Moment hierarchy for the spin-1/2 Heisenberg model on the square-kagome lattice with centred triangles, J = (1, 1, 1, 1)

Spins 1/2 sit on the infinite square-kagome lattice with centred triangles. Its 2D cell has ten sites (A1, A2, B1 to B4, C1 to C4), and B3(0,−1) is B3 shifted by (0,−1) cells. Each cell's 24 bonds form four symmetry classes:
class 1, J₁ = 1: A1–B1, A1–B2, A1–B3(0,−1), A1–B4(0,−1), A2–B1(1,0), A2–B2, A2–B3, A2–B4(1,0) (making a connected net)
class 2, J₂ = 1: B1–B2, B1–B4, B2–B3, B3–B4 (making squares)
class 3, J₃ = 1: A1–C1, A1–C2(0,−1), A2–C3(1,0), A2–C4 (spokes, making three-site paths)
class 4, J₄ = 1: B1–C1, B1–C3, B2–C1, B2–C4, B3–C2, B3–C4, B4–C2, B4–C3 (spokes, making octagons)
H = Σ J Sᵢ·Sⱼ counts each bond once, with ħ = 1. Bound the ground-state energy per site, e.

Bounds and proved ranges are rounded outwards (lower ends down, upper ends up), and a tiny safety margin can shift even round values. Gaps and percentages come from the printed numbers.

Let c₁, c₂, c₃, c₄ be the means of ⟨S·S⟩ over each class. Then e = 0.8 c₁ + 0.4 c₂ + 0.4 c₃ + 0.8 c₄. Squares give a first bound. Their four-spin terms cancel by S×S = iS, and an unbonded pair is given its extreme S·S.
Let S be A1's spin, and L₁ the sum over B1, B2, B3(0,−1), B4(0,−1) and L₃ the sum over C1, C2(0,−1). For U = −3S − 0.5 L₁ − 0.5 L₃ + iS×(L₁ + L₃) and V = 1.5 + S·(L₁ + L₃),
  0 ≤ U†·U + V² = 9 + 10S·L₁ + 10S·L₃ + L₁² + 2L₁·L₃ + L₃².
On average S·L₁ = 4c₁, S·L₃ = 2c₃, L₁² ≤ 5 + 4c₂, L₁·L₃ ≤ 1 + 4c₄ and L₃² ≤ 2, so 40c₁ + 4c₂ + 20c₃ + 8c₄ ≥ −18.
Let S be B1's spin, and L₁ the sum over A1, A2(−1,0), L₂ the sum over B2, B4 and L₄ the sum over C1, C3. For U = −3S − 0.5 L₁ − 0.5 L₂ − 0.5 L₄ + iS×(L₁ + L₂ + L₄) and V = 1.5 + S·(L₁ + L₂ + L₄),
  0 ≤ U†·U + V² = 9 + 10S·L₁ + 10S·L₂ + 10S·L₄ + L₁² + 2L₁·L₂ + 2L₁·L₄ + L₂² + 2L₂·L₄ + L₄².
On average S·L₁ = 2c₁, S·L₂ = 2c₂, S·L₄ = 2c₄, L₁² ≤ 2, L₁·L₂ ≤ 0.5 + 2c₁, L₁·L₄ ≤ 0.5 + 2c₃, L₂² ≤ 2, L₂·L₄ ≤ 0.5 + 2c₄ and L₄² ≤ 2, so 24c₁ + 20c₂ + 4c₃ + 24c₄ ≥ −18.
Let S be C1's spin, and L₃ the spin of A1 and L₄ the sum over B1, B2. For U = −1.5 S − 0.5 L₃ − 0.5 L₄ + iS×(L₃ + L₄) and V = 0.7 + S·(L₃ + L₄),
  0 ≤ U†·U + V² = 2.1775 + 3.9 S·L₃ + 3.9 S·L₄ + L₃² + 2L₃·L₄ + L₄².
On average S·L₃ = c₃, S·L₄ = 2c₄, L₃² = 0.75, L₃·L₄ = 2c₁ and L₄² = 1.5 + 2c₂, so 4c₁ + 2c₂ + 3.9 c₃ + 7.8 c₄ ≥ −4.4275.
Multiplying by 0.006574, 0.01315 and 0.05536 and adding gives e ≥ −0.60014 + R, with the remainder R = −0.00002 c₂ + 0.00002 c₃ (rounded away from zero). Since c₂ ≤ 1/4 and c₃ ≥ −3/4, R ≥ −0.00002. So e ≥ −0.6002.

Any state bounds e from above. These repeat a unit along the given cell vectors, perhaps with commuting or disjoint gates on top, so that interval arithmetic can evaluate them on the infinite lattice.
optimized unit | repeated by | e ≤
ten unentangled spins | (1,0) (0,1) | −0.2 + 10⁻⁶
ten spins with 24 commuting gates exp(−iθSᶻSᶻ), one a bond, in local axes | (1,0) (0,1) | −0.3785
one 10-site cluster | (1,0) (0,1) | −0.3941
one 11-site and one 9-site cluster joined by four 4-site gates | (1,1) (1,−1) | −0.4168

The matrix ⟨P†Q⟩ over any list of operators is positive semidefinite in every state. A ground state averaged over symmetries keeps its energy, so entries can be equated under translations and 8 point operations, and many vanish or coincide by spin symmetries and time reversal. Optimizing over the remaining entries, or moments, is a semidefinite program, whose dual certificate is verified in interval arithmetic. Lists are centred on A1, B1 and C1, with 1 included, and reach is the sum of an operator's sites' distances from the centre, in bonds. For example, with A1, B1, C1 as sites 0 to 2, the matrix's real part, summed over components, includes
P \ Q | S₀ | S₁ | S₂ | iS₀×S₁ | iS₀×S₂
S₀ | 3/4 | c₁ | c₃ | −c₁ | −c₃
S₁ | c₁ | 3/4 | c₄ | c₁ | 0
S₂ | c₃ | c₄ | 3/4 | 0 | c₃
iS₀×S₁ | −c₁ | c₁ | 0 | 3/8 − (1/2)c₁ | (1/2)c₄
iS₀×S₂ | −c₃ | 0 | c₃ | (1/2)c₄ | 3/8 − (1/2)c₃

rung | operators added (how many at each centre) | moments | e ≥ | relative gap to −0.4168 | uncertified c₁, c₂, c₃, c₄ | seconds
1 | Sᵢ to reach 1 (7+7+4) | 14 | −0.6001 | 44% | −0.25, −0.25, −0.25, −0.25 | <0.1
2 | Sᵢ to reach 3 (35+36+27) | 98 | −0.6001 | 44% | −0.25, −0.24, −0.24, −0.25 | <0.1
3 | Sᵢ·Sⱼ on bonds to reach 4 (38+36+25) | 263 | −0.5188 | 24% | −0.13, −0.13, −0.30, −0.30 | 0.2
4 | Sᵢ×Sⱼ on bonds to reach 3 (24+24+15) | 437 | −0.4729 | 13% | −0.14, −0.17, −0.26, −0.24 | 0.3
5 | rank-2 SᵢSⱼ on bonds to reach 3 (24+24+15) | 437 | −0.4729 | 13% | −0.14, −0.17, −0.26, −0.24 | 0.4
6 | products of spins two steps apart to reach 2 (63+60+27) | 893 | −0.4719 | 13% | −0.14, −0.16, −0.26, −0.24 | 1
7 | three-spin products to reach 2 (60+60+12) | 1249 | −0.4603 | 10% | −0.15, −0.16, −0.24, −0.23 | 3
8 | Sᵢ·Sⱼ on bonds to reach 10 (210+206+173); Sᵢ×Sⱼ on bonds to reach 4 (38+36+25); rank-2 SᵢSⱼ on bonds to reach 4 (38+36+25); three-spin products to reach 3 (116+116+52) | 4327 | −0.4483 | 7.6% | −0.11, −0.19, −0.28, −0.21 | 58
Rank 2 is the symmetric traceless part of the tensor product, and pairs two steps apart get all three products. Three-spin products live on connected triples, as Sᵢ(Sⱼ·Sₖ) and Sᵢ·(Sⱼ×Sₖ).

Starting from rung 7's −0.4603, each group of operators is either dropped or extended by one shell, and the extensions' gains were used to choose rung 8:
operators | e ≥ if dropped | next reach (how many) | moments | e ≥ if extended
Sᵢ | −0.4618 | 4 (63+63+50) | 2055 | −0.4603
Sᵢ·Sⱼ on bonds | −0.4616 | 5 (58+54+41) | 1529 | −0.4553
Sᵢ×Sⱼ on bonds | −0.4621 | 4 (38+36+25) | 1589 | −0.4601
rank-2 SᵢSⱼ on bonds | −0.4603 | 4 (38+36+25) | 1589 | −0.4603
products of spins two steps apart | −0.4611 | 3 (135+144+81) | 2266 | −0.4596
three-spin products | −0.4719 | 3 (116+116+52) | 1702 | −0.4495
Dropping three-spin products costs most, 0.0116 or 27% of that rung's gap. Of the extensions that were run, that of three-spin products gains most, 0.0108 or 25% of that rung's gap. Adding Sᵢ·Sⱼ on bonds gained 0.0813 at first, but only 0.0013 of that is lost by dropping them now.

Rung 8 raises the −0.6002 worked out above to −0.4483, with a separate certificate that isn't printed. So −0.4483 ≤ e ≤ −0.4168, which is 0.2168 to 0.2483 below the unentangled state's −0.2. Diagonalizing 20 sites with periods (1,1) (1,−1) gives an uncertified −0.4344. Minimizing and maximizing a mean under rung 7 and e ≤ −0.4168 bounds it too.
symmetry-averaged mean | rung 8, uncertified | best trial state | proved range
c₁ | −0.111 | −0.060 | −0.340 to 0.057
c₂ | −0.195 | −0.250 | −0.490 to 0.185
c₃ | −0.279 | −0.336 | not run
c₄ | −0.212 | −0.169 | −0.399 to 0.000
S·S on A1–C3 (2 steps) | 0.055 | not run | −0.252 to 0.231
S·S on A1–B3 (2 steps) | 0.002 | not run | −0.233 to 0.181
S·S on A1–C2 (3 steps) | 0.083 | not run | ≥ −0.507
S·S on A1–C3(1,0) (3 steps) | −0.009 | not run | not run
S·S on A1–A1(1,0) (4 steps) | −0.036 | not run | not run

At other values of J₂, rung 7 and a state with commuting gates, its repeating unit and angles chosen afresh for each row, give these bounds, beside the rung's uncertified means:
J₂ | e ≥ | e ≤ | relative gap | c₁ | c₂ | c₃ | c₄ | S·S on A1–C3
0.25 | −0.4768 | −0.4231 | 13% | −0.26 | 0.14 | −0.03 | −0.34 | 0.09
0.5 | −0.4645 | −0.4041 | 15% | −0.25 | 0.11 | −0.04 | −0.34 | 0.08
0.75 | −0.4565 | −0.3855 | 18% | −0.23 | 0.04 | −0.08 | −0.32 | 0.06
1.25 | −0.4874 | −0.4048 | 20% | −0.06 | −0.35 | −0.39 | −0.13 | 0.02
1.5 | −0.5265 | −0.4440 | 19% | −0.04 | −0.42 | −0.44 | −0.09 | 0.01
2 | −0.6160 | −0.5225 | 18% | −0.02 | −0.47 | −0.48 | −0.05 | 0.0001